The Hartree–Fock weight in triplet chlorocarbene, from energy moments

Chlorocarbene, HCCl, lies in the yz plane, with z pointing from C to Cl and H on the +y side. It has C–H = 1.10 Å, C–Cl = 1.67 Å and ∠HCCl = 127°. Ĥ is the Coulomb Hamiltonian of 12 electrons (12 more are frozen) in 9 orbitals: 6a′² 7a′² 8a′² 2a″² 9a′² 10a′¹ 3a″¹ of Hartree–Fock (ROHF) in cc-pVDZ, and the 2 virtual combinations closest to the STO-3G space. Its rounded integrals define a finite-basis problem, not the continuum one. Energies are in mEh, with totals counted from E(ROHF) = −497.845 Eh. The spin-averaged Fock levels are 6a′ −1161 (78% on Cl), 7a′ −818 (46% on C), 8a′ −608 (51% on Cl), 2a″ −506 (94% on Cl), 9a′ −498 (93% on Cl), 10a′ −178 (89% on C), 3a″ −113 (94% on C), 11a′ 394 (55% on C) and 12a′ 630 (49% on C). Percentages are uncertified weights of orbitals on atoms and, below, of vectors in excitations i → a of the ROHF determinant (only the largest are listed).

ψ is the lowest of 1722 ³A″ states (in Cs), with energy E₀. Bound w = |⟨Φ|ψ⟩|², for the ROHF determinant Φ, from its Lanczos coefficients a_k (diagonal) and b_k, which encode its energy moments, and a sharp floor under the second level. Bounds are rounded outwards. Widths are taken from the printed bounds; other table entries, intermediate steps and diagnostics use unrounded values.

As exceptions, (V/D)², the share of the variance and the share of the slack come from the printed numbers.

The second ³A″ level (85% 9a′ → 10a′), rounded down, is β = 231. A verified Cholesky factorization of Ĥ − β plus a rank-one term proves that only ψ lies below it (this step needs the whole matrix, and is not timed below). So w is Φ's whole weight below 231. These are the heaviest excitations in ψ, each with the norm V and mean energy D of its part of ĤΦ, and the first-order weight (V/D)² (all uncertified):
excitation | coupling V | energy D | (V/D)² | weight in ψ
8a′² → 11a′² | 72 | 1332 | 0.0029 | 0.0024
7a′ → 11a′ | 37 | 858 | 0.0019 | 0.0022
7a′ 8a′ → 12a′² | 80 | 2175 | 0.0014 | 0.0021
8a′ 2a″ → 3a″ 11a′ | 51 | 1137 | 0.0020 | 0.0019
8a′² → 12a′² | 74 | 2031 | 0.0013 | 0.0016

Their V² make up 30% of the variance, b₁² = 264.02². With a₁ = 0, Cantelli's inequality gives w ≥ 231²/(231² + 264.02²) ≈ 0.433. Next, a₂ = 1703.86, so the Ritz values are 851.93 ∓ √(851.93² + 264.02²) = −39.97 and 1743.83. As E₀ is below the first, averaging (Ĥ − 1743.83)² in Φ gives w ≤ (264.02² + 1743.83²)/1783.80² ≈ 0.978 (Gauss). For the other side, the pivots of the Lanczos matrix minus β start from d₁ = −231, with d₂ = 1703.86 − 231 + 264.02²/231 = 1774.6. Closing the chain with a* = β + b₂²/d₂ = 231 + 582.86²/1774.6 = 422.4 makes β an eigenvalue, with the levels −65, 231 and 1960.3 (Gauss–Radau) and the lowest eigenvector (1, −0.2463, 0.2945). No spectrum with these moments has less weight below β (Chebyshev–Markov–Stieltjes), so w ≥ 1/(1 + 0.2463² + 0.2945²) ≈ 0.871.

Repeating this for 10 steps (27 ms to find a_k and b_k), the lowest levels also enclose E₀ (Lehmann, Ritz). The last column uses the uncertified w = 0.96491:
k | a_k | b_k | d_k | a* | E₀ ≥ | E₀ ≤ | w ≥ | w ≤ | width/(1 − w)
1 | 0 | 264 | −231 | −71 | −301.8 | 0 | 0.433 | 1 | 16
2 | 1704 | 583 | 1775 | 422 | −65.1 | −39.9 | 0.871 | 0.978 | 3.0
3 | 2213 | 1184 | 1791 | 1014 | −50.0 | −43.6 | 0.937 | 0.972 | 1.0
4 | 2844 | 1389 | 1830 | 1285 | −46.9 | −44.7 | 0.955 | 0.969 | 0.40
5 | 3446 | 1810 | 2161 | 1747 | −46.00 | −45.14 | 0.9608 | 0.9672 | 0.18
6 | 3865 | 1996 | 2117 | 2113 | −45.72 | −45.31 | 0.9629 | 0.9664 | 0.10
7 | 4578 | 2214 | 2465 | 2220 | −45.59 | −45.39 | 0.9639 | 0.9658 | 0.054
8 | 4728 | 2502 | 2508 | 2727 | −45.539 | −45.440 | 0.9644 | 0.9655 | 0.031
9 | 5048 | 2367 | 2321 | 2645 | −45.517 | −45.465 | 0.96466 | 0.96526 | 0.017
10 | 4885 | 2391 | 2240 | 2784 | −45.507 | −45.480 | 0.96477 | 0.96512 | 0.010

At k = 3, 80% of the slack is in the lower bound, whose spectrum puts 0.040 at 231. The true second level has 0.0012, and the heaviest excited levels have 0.0012 at 232 (85% 9a′ → 10a′), 0.0024 at 706 (37% 8a′ → 12a′) and 0.0012 at 1258 (16% 8a′ 9a′ → 10a′ 12a′), uncertified. Lowering β to 93 or 10 would leave w ≥ 0.863 or 0.555. Knowing E₀ = −45.50 would give Eckart's w ≥ 231/276.50 ≈ 0.835, and Gordon's w ≤ 1/(1 + (45.50/264.02)²) ≈ 0.972, and then [0.952, 0.968] at k = 2, [0.9613, 0.9660] at k = 3 and [0.9637, 0.9655] at k = 4.

Varying C–Cl, with new orbitals each time:
C–Cl | b₁ | a₂ | b₂ | β | w ≥ (Cantelli) | w at k = 2 | w later | heaviest excitation
1.50 Å | 273 | 1891 | 636 | 259 | 0.473 | [0.887, 0.981] | [0.9675, 0.9721] at k = 5 | 0.26% 7a′ 8a′ → 11a′ 12a′
1.67 Å | 264 | 1704 | 583 | 231 | 0.433 | [0.871, 0.978] | [0.9629, 0.9664] at k = 6 | 0.24% 8a′² → 11a′²
2.00 Å | 251 | 1448 | 582 | 141 | 0.240 | [0.743, 0.973] | [0.9436, 0.9478] at k = 8 | 1.0% 8a′² → 11a′²
2.30 Å | 242 | 1325 | 619 | 62 | 0.061 | [0.455, 0.970] | [0.9119, 0.9170] at k = 11 | 2.1% 8a′² → 11a′²

So w falls at each step from 1.50 Å to 2.30 Å.